Order of two Bloch levels at Γ in a base-centred orthorhombic lattice with space group Cmc2₁

A particle in the infinite continuum has H = −∇² + V, with

V = −C₁ − 0.3 C₂ + 0.4 C₃
C₁ = cos x sin y cos z
C₂ = sin 2y sin z
C₃ = sin 2y cos z

The coordinates are the phases bᵢ·r of the conventional cell's reciprocal basis, so ∇² = ∂x² + 0.75∂y² + 1.25∂z², with energies in units of ħ²b₁²/2m. Reciprocal vectors G = (h, j, l) have integer entries with h + j even, and |G|² = h² + 0.75j² + 1.25l².

At Bloch vector k = (0, 0, 0), sector A is odd under (x, y, z) → (−x, y, z) and (x, −y, z + π). Sector B is even under (x, −y, z + π), and odd under (−x, y, z). Bound their lowest levels, E_A and E_B, and Δ = E_B − E_A.

Bounds are rounded outwards (lower ones down, upper ones up). Percentages, and bounds on Δ for this V, come from the printed numbers.

Term by term V ≥ −(1×1 + 0.3×1 + 0.4×1) = −1.7, and subdividing the cell proves V ≥ v = −1.25.

Sector A has symmetrized waves of kinetic energy 1.75, 3, 3, …, of which 13 are needed.

function | kinetic energy t | mean square
f₁ = sin x sin y | 1.75 | 1/4
f₂ = sin x cos y sin z | 3 | 1/8
f₃ = sin x cos y cos z | 3 | 1/8
f₄ = sin 2x cos z | 5.25 | 1/4
f₅ = sin x sin y cos 2z | 6.75 | 1/8
f₆ = sin 2x sin 2y | 7 | 1/4
f₇ = sin 2x cos 2y cos z | 8.25 | 1/8
f₈ = sin x cos 3y sin z | 9 | 1/8
f₉ = sin x cos 3y cos z | 9 | 1/8
f₁₀ = sin 3x sin y | 9.75 | 1/4
f₁₁ = sin 2x sin 2y cos 2z | 12 | 1/8
f₁₂ = sin 2x sin 2y sin 2z | 12 | 1/8
f₁₃ = sin 3x sin y cos 2z | 14.75 | 1/8

C₁f₁ = (1/4) f₄ − (1/4) f₇
C₂f₁ = (1/2) f₂ − (1/2) f₈
C₃f₁ = (1/2) f₃ − (1/2) f₉
Vf₁ = −0.15 f₂ + 0.2 f₃ − 0.25 f₄ + 0.25 f₇ + 0.15 f₈ − 0.2 f₉
C₁f₄ = (1/4) f₁ + (1/4) f₅ + (1/4) f₁₀ + (1/4) f₁₃
C₂f₄ = (1/2) f₁₂
C₃f₄ = (1/2) f₆ + (1/2) f₁₁
Vf₄ = −0.25 f₁ − 0.25 f₅ + 0.2 f₆ − 0.25 f₁₀ + 0.2 f₁₁ − 0.15 f₁₂ − 0.25 f₁₃

So f₁ has energy θ = 1.75, and squared couplings (after normalization) w₂ = 0.15²/2 = 0.01125, w₃ = 0.2²/2 = 0.02, w₄ = 0.25² = 0.0625, w₇ = 0.25²/2 = 0.03125, w₈ = 0.15²/2 = 0.01125 and w₉ = 0.2²/2 = 0.02. Orthogonal to f₁ and f₄, H ≥ t + v ≥ 3 − 1.25 = 1.75. So E = 1.558 is a lower bound if the Schur complement of H − E on f₁ and f₄ is nonnegative. Each other function lowers that by at most the product of its couplings over t + v − E, which leaves 1/4 × [[a, b], [b, c]], with
a = 0.192 − 0.03125/0.192 − 0.03125/5.442 − 0.03125/6.192 ≥ 0.0184
c = 3.692 − 0.03125/3.942 − 0.04/4.192 − 0.0625/6.942 − 0.03125/9.192 − 0.03125/11.942 ≥ 3.6595
b = −0.25
As a > 0 and ac ≥ b², E_A ≥ 1.558. From above, f₁ + u f₄ has energy (1.75 − 0.5 u + 5.25 u²)/(1 + u²), and u = 0.071 gives E_A ≤ 1.733.

Sector B starts at t = 1.75, 3, 3, …, of which 15 are needed.

function | t | mean square
g₁ = sin x cos y | 1.75 | 1/4
g₂ = sin x sin y cos z | 3 | 1/8
g₃ = sin x sin y sin z | 3 | 1/8
g₄ = sin 2x | 4 | 1/2
g₅ = sin x cos y sin 2z | 6.75 | 1/8
g₆ = sin x cos y cos 2z | 6.75 | 1/8
g₇ = sin 2x cos 2y | 7 | 1/4
g₈ = sin x cos 3y | 7.75 | 1/4
g₉ = sin 2x sin 2y cos z | 8.25 | 1/8
g₁₀ = sin 2x cos 2z | 9 | 1/4
g₁₁ = sin x sin 3y cos z | 9 | 1/8
g₁₂ = sin x sin 3y sin z | 9 | 1/8
g₁₃ = sin 2x cos 2y cos 2z | 12 | 1/8
g₁₄ = sin x cos 3y sin 2z | 12.75 | 1/8
g₁₅ = sin x cos 3y cos 2z | 12.75 | 1/8

C₁g₁ = (1/4) g₉
C₂g₁ = (1/2) g₃ + (1/2) g₁₂
C₃g₁ = (1/2) g₂ + (1/2) g₁₁
Vg₁ = 0.2 g₂ − 0.15 g₃ − 0.25 g₉ + 0.2 g₁₁ − 0.15 g₁₂
C₁g₂ = (1/8) g₄ − (1/8) g₇ + (1/8) g₁₀ − (1/8) g₁₃
C₂g₂ = (1/4) g₅ − (1/4) g₁₄
C₃g₂ = (1/4) g₁ + (1/4) g₆ − (1/4) g₈ − (1/4) g₁₅
Vg₂ = 0.1 g₁ − 0.125 g₄ − 0.075 g₅ + 0.1 g₆ + 0.125 g₇ − 0.1 g₈ − 0.125 g₁₀ + 0.125 g₁₃ + 0.075 g₁₄ − 0.1 g₁₅

Here θ = 1.75, and w₂ = 0.2²/2 = 0.02, w₃ = 0.15²/2 = 0.01125, w₉ = 0.25²/2 = 0.03125, w₁₁ = 0.2²/2 = 0.02 and w₁₂ = 0.15²/2 = 0.01125. Keeping g₁ and g₂, with E = 1.629 below 3 − 1.25:
a = 0.121 − 0.01125/0.121 − 0.03125/5.371 − 0.03125/6.121 ≥ 0.0171
c = 0.6855 − 0.03125/1.121 − 0.0078125/3.871 − 0.015625/4.121 − 0.01/4.871 − 0.015625/6.121 − 0.0078125/9.121 − 0.0078125/9.871 ≥ 0.6455
b = 0.1
As a > 0 and ac ≥ b², E_B ≥ 1.629. From above, g₁ + u g₂ has energy (1.75 + 0.2 u + 1.5 u²)/(1 + 0.5 u²), and u = −0.16 gives E_B ≤ 1.735.

So far −0.104 ≤ Δ ≤ 0.177, which leaves the order open. Now let P project on a sector's n functions of least kinetic energy, listed above or not. Ritz's upper bound ignores the rest. Schur's lower bound keeps the couplings to them, but lowers V to −1.25 among them. Aronszajn's lowers W = V + 1.25 ≥ 0 to WP(PWP)⁻¹PW, and also bounds the second level, which Temple's inequality needs.

sector | n | Ritz (upper) | Schur | Aronszajn | Temple | (upper − best lower)/splitting | time
A | 1 | 1.75 | 1.55 | 1.57 | no bound | 1059% | 4 ms
A | 3 | 1.726 | 1.687 | 1.688 | 1.626 | 224% | 4 ms
A | 7 | 1.709 | 1.696 | 1.696 | 1.657 | 77% | 4 ms
A | 16 | 1.69879 | 1.69860 | 1.69861 | 1.69744 | 1.1% | 5 ms
A | 36 | 1.6986320 | 1.6986274 | 1.6986274 | 1.6985679 | 0.027% | 7 ms
A | 81 | 1.69862770 | 1.69862769 | 1.69862769 | 1.69862763 | 5.9×10⁻⁵% | 15 ms
B | 1 | 1.75 | 1.56 | 1.58 | no bound | 1000% | 3 ms
B | 3 | 1.726 | 1.713 | 1.713 | 1.654 | 77% | 3 ms
B | 7 | 1.726 | 1.713 | 1.713 | 1.671 | 77% | 3 ms
B | 17 | 1.715685 | 1.715612 | 1.715612 | 1.715068 | 0.43% | 4 ms
B | 38 | 1.7156233 | 1.7156196 | 1.7156196 | 1.7155692 | 0.022% | 6 ms
B | 84 | 1.71561987 | 1.71561986 | 1.71561986 | 1.71561983 | 5.9×10⁻⁵% | 13 ms

Hence 0.01699216 ≤ Δ ≤ 0.01699218, and A is lower. Among all the levels at this k (uncertified), E_A is band 5 and E_B is band 6.

First-order perturbation theory gives Δ = 0, missing the splitting. Second order gives 1.75 − 0.03125/1.25 − 0.0625/3.5 − 0.03125/6.5 − 0.03125/7.25 ≈ 1.698025 for A, which is provably too low, by about 3.5% of |Δ|. For B it gives 1.75 − 0.03125/1.25 − 0.03125/6.5 − 0.03125/7.25 ≈ 1.715882, which is provably too high, by about 1.5% of |Δ|.

By Hellmann–Feynman, ⟨C⟩ is a level's slope in that term's amplitude. Every term has mean 0 in f₁ and g₁. The means in the converged states are uncertified, and the last column is proved.

term | mean in state A | in state B | Δ without the term
C₁ | 0.04 | 0.01 | [−0.000001, 0.000001]
C₂ | 0.07 | 0.07 | [0.0172, 0.0173]
C₃ | −0.09 | −0.09 | [0.0176, 0.0177]